Sum-rule bounds on the polarizability of cis-HOPO

HOPO is a chain H–O–P–O′ with dihedral angle τ (0° is cis), with z pointing from O to P and H in the yz plane on the +y side. It has O–H = 0.98 Å, O–P = 1.64 Å, O′–P = 1.49 Å, ∠HOP = 113°, ∠O′PO = 110° and τ = 0°. Ĥ is the Coulomb Hamiltonian of 8 electrons (24 more are frozen) in 8 orbitals: 2a″² 12a′² 3a″² 13a′² of Hartree–Fock (RHF) in aug-cc-pVDZ, and the 4 virtual combinations spanning their coupled response to an electric field along z. Its rounded integrals define a finite-basis problem, not the continuum one. Energies are in Eh, with totals counted from E(RHF) = −491.093 Eh. The Fock levels are 2a″ −0.595 (71% on O), 12a′ −0.526 (62% on O′), 3a″ −0.497 (68% on O′), 13a′ −0.441 (47% on P), v₁ 0.164, v₂ 0.191, v₃ 0.321 and v₄ 0.472. Percentages are uncertified weights of orbitals on atoms and, below, of vectors in excitations i → a of the RHF determinant (only the largest are listed).

ψ is the lowest of 900 ¹A′ states (in Cs). An excited state n, at ω above it, has strength s = |⟨n|Z|ψ⟩|², where Z sums the electrons' coordinates. Bound α_zz = 2Σs/ω in atomic units, from the sums m_k = Σsωᵏ, which are expectation values in ψ, and a sharp floor under ω. Bounds are rounded outwards. Widths are taken from the printed bounds; other table entries, intermediate steps and diagnostics use unrounded values.

Z takes ψ into 899 excited ¹A′ states, as 30% 13a′ → v₁, 25% 12a′ → v₃ and 15% 3a″ → v₂. The lowest (83% 13a′ → v₁) has ω ≥ Δ = 0.366. Both ψ and Δ come from an untimed diagonalization, and are then verified. The sums are m₀ = 6.16138, m₁ = 3.28668, m₂ = 1.87371 and m₃ = 1.17939. Putting every ω at Δ gives Unsöld's α_zz ≤ 2m₀/Δ = 12.323/0.366 ≈ 33.7. The mean is a₁ = m₁/m₀ = 0.53343, so by convexity α_zz ≥ 12.323/0.53343 ≈ 23.1. With the variance b₁² = m₂/m₀ − a₁² ≈ 0.01955, the worst case is a 2×2 matrix with elements a₁, b₁ and a* that has one level at Δ. That needs a* = 0.366 + 0.01955/(0.53343 − 0.366) ≈ 0.4828, so α_zz ≤ 12.323/(0.53343 − 0.01955/0.4828) ≈ 25.0. From m₃ the true element is a₂ ≈ 0.9597, and 12.323/(0.53343 − 0.01955/0.9597) ≈ 24.01 is a lower bound again. In general the sums through m_2k fix k Lanczos steps, and α_zz = 2m₀/(a₁ − b₁²/(a₂ − b₂²/…)). As the derivatives of 1/ω alternate in sign, this is too low when cut off after a_k (Gauss), and too high when closed by the a* that puts a pole at Δ (Radau):
k | a_k | b_k | a* | α_zz ≥ | ≤ | width/middle
1 | 0.5334 | 0.1398 | 0.4828 | 23.1 | 25.0 | 7.9%
2 | 0.9597 | 0.5237 | 0.9411 | 24.01 | 24.45 | 1.8%
3 | 1.508 | 0.6299 | 1.066 | 24.24 | 24.35 | 0.45%
4 | 1.858 | 0.6634 | 0.9220 | 24.291 | 24.314 | 0.095%
5 | 1.933 | 0.9433 | 1.246 | 24.3000 | 24.3066 | 0.027%

The 5 steps take 7 ms. At k = 2, Gauss puts the rounded strengths 5.656 at 0.492 and 0.505 at 1.001, and Radau 1.701 at 0.366, 4.392 at 0.583 and 0.068 at 1.485. The uncertified spectrum's main lines are 1.80 at 0.430 (55% 3a″ → v₂), 1.24 at 0.520 (46% 2a″ → v₂) and 1.29 at 0.586 (84% 12a′ → v₃). Radau's pole at Δ gives 38% of its bound, but the real level only 12% of α_zz. The upper side has 32% of the unrounded slack. The oscillator strengths sum to 2m₁ = 6.57, against 8 active electrons.

For comparison, coupled Hartree–Fock with all electrons and all of aug-cc-pVDZ gives α_zz = 31.3 (uncertified). At a frequency ν < 0.366, 2/ω becomes 1/(ω − ν) + 1/(ω + ν). At k = 5, the ν² coefficient of α_zz lies in [106.34, 107.03], and α_zz(ν) in:
ν | k = 1 | k = 2 | k = 5
0.11 | [24.1, 26.8] | [25.24, 25.92] | [25.668, 25.687]
0.22 | [27.8, 34.3] | [29.8, 32.2] | [31.09, 31.26]
0.33 | [37.4, 89.1] | [43.0, 72.0] | [51.1, 58.1]

Changing O–P from 1.64 Å, with new orbitals:
O–P | Δ | m₀ | a₁ | b₁ | α_zz at k = 1 | at k = 5
1.90 Å | 0.352 | 6.959 | 0.5016 | 0.150 | [27.7, 30.5] | [29.7385, 29.7484]
2.20 Å | 0.261 | 7.402 | 0.3979 | 0.191 | [37.2, 45.1] | [43.584, 43.643]
2.60 Å | 0.156 | 7.671 | 0.2584 | 0.188 | [59.3, 81.7] | [78.76, 79.16]

So α_zz rises at each step from 1.64 Å to 2.60 Å.